Gap at charge neutrality of a Dirac cone in a square superlattice with plane group p4gm

In the infinite plane, H = σ·p + U + mσz with p = −i∇ and

U = 0.8 C₁
m = 0.2 − 0.5 C₂
C₁ = cos x cos y
C₂ = sin 2x sin y − sin x sin 2y

The coordinates are the phases of the reciprocal basis vectors b₁ and b₂, the second anticlockwise of the first, and energies are in units of ħ|b₁| times the cone's velocity. Reciprocal vectors G = (h, j) have integer entries, and |G|² = h² + j². Number the bands in order as …, −1, 1, …, continuing from the bare cones. Bound Δ = min E₁(k) − max E₋₁(k).

Bounds, including those on ‖W‖ and |k| below, are rounded outwards (lower ones down, upper ones up). Percentages and bounds on Δ come from the printed numbers.

Subdivision bounds the two entries of W = U + mσz: −0.91 ≤ 0.2 + 0.8 C₁ − 0.5 C₂ ≤ 1.01 and −1.31 ≤ −0.2 + 0.8 C₁ + 0.5 C₂ ≤ 0.61. So ‖W‖ ≤ 1.31.

H has no lowest level, so a truncated matrix A gives no bound by itself. In the window |E| < 0.71, and for |k| ≤ 0.708, an omitted wave keeps a margin d = |G| − 0.708 − 1.31 − 0.71. If every d is positive, the omitted block of H − E has an inverse between ±1/d, even while W is being switched on. So by the Schur complement, with N states kept, bands −1 and 1 lie between levels N/2 and N/2 + 1 of A − R and the same levels of A + R, where R = Σ W|p⟩⟨p|W/d over the omitted states. A bound counts only if it falls inside the window. Where a coarse search puts the edges:

states | least d | E₋₁ at Γ, in A | certified | E₁ at Γ, in A | certified
18 | (√4 − 0.708) − 2.02 ≈ −0.73 | −0.1695 | no bound | 0.1714 | no bound
42 | (√8 − 0.708) − 2.02 ≈ 0.10 | −0.1588 | [−0.22, −0.08] | 0.1615 | [0.09, 0.23]
90 | (√16 − 0.708) − 2.02 ≈ 1.27 | −0.1589 | [−0.1599, −0.1578] | 0.1606 | [0.1593, 0.1619]
162 | (√26 − 0.708) − 2.02 ≈ 2.37 | −0.15893 | [−0.15895, −0.15891] | 0.16076 | [0.16074, 0.16078]

In A, E₋₁ is too low with 18 states and too high with 42 states, and E₁ is too low with 90 states and too high with 18 or 42 states. The lattice's symmetries, with the spin turned to match and time reversed for each reflection, leave 1/8 of the zone, a triangle with corners Γ = (0, 0), X = (1/2, 0) and M = (1/2, 1/2).

k | bare cones | E₋₁ | E₁
Γ | 0, 0 | [−0.159, −0.158] | [0.160, 0.161]
X | −0.50, 0.50 | [−0.465, −0.464] | [0.457, 0.459]
M | −0.71, 0.71 | [−0.612, −0.611] | [0.596, 0.597]

A is affine in k. On a triangle, the top Ritz value of A + R in the centre's states up to band −1 is convex, and so greatest at a corner. Six triangles give E₋₁ ≤ −0.148:

corners | top Ritz value there
Γ, (1/8, 0), (1/16, 1/16) | −0.148, −0.185, −0.173
(1/16, 1/16), (1/8, 0), (1/8, 1/8) | −0.174, −0.184, −0.217
(1/8, 0), (1/4, 0), (1/8, 1/8) | −0.189, −0.263, −0.208
(1/8, 1/8), (1/4, 0), (1/4, 1/4) | −0.217, −0.246, −0.340
(1/4, 0), X, (1/4, 1/4) | −0.263, −0.446, −0.312
(1/4, 1/4), X, M | −0.341, −0.400, −0.574

For E₁, add to A − R a large multiple of the projector on the centre's states up to band −1. By its rank, the least eigenvalue is still at most the level that bounds E₁. That is concave, and so least at a corner. Six triangles give E₁ ≥ 0.150:

corners | least eigenvalue there
Γ, (1/8, 0), (1/16, 1/16) | 0.150, 0.187, 0.175
(1/16, 1/16), (1/8, 0), (1/8, 1/8) | 0.175, 0.186, 0.218
(1/8, 0), (1/4, 0), (1/8, 1/8) | 0.190, 0.263, 0.209
(1/8, 1/8), (1/4, 0), (1/4, 1/4) | 0.218, 0.246, 0.339
(1/4, 0), X, (1/4, 1/4) | 0.264, 0.439, 0.311
(1/4, 1/4), X, M | 0.340, 0.394, 0.560

Conversely, E₋₁ ≥ −0.158941 at Γ and E₁ ≤ 0.160780 there too, so Δ ≤ 0.319721. The slack is the distance to that, as a share of its size. Now bisect the worst cell repeatedly, each half keeping its parent's bound if that is better.

triangles | max E₋₁ ≤ | min E₁ ≥ | Δ ≥ | slack | time
6 + 6 | −0.148 | 0.150 | 0.298 | 6.8% | 0.5 s
24 + 24 | −0.158910 | 0.160741 | 0.319651 | 0.022% | 2.2 s

So 0.319651 ≤ Δ ≤ 0.319721. Discarding the cells whose bounds rule them out puts the maximum within 0.0079 of Γ and the minimum within 0.0079 of Γ, up to symmetry.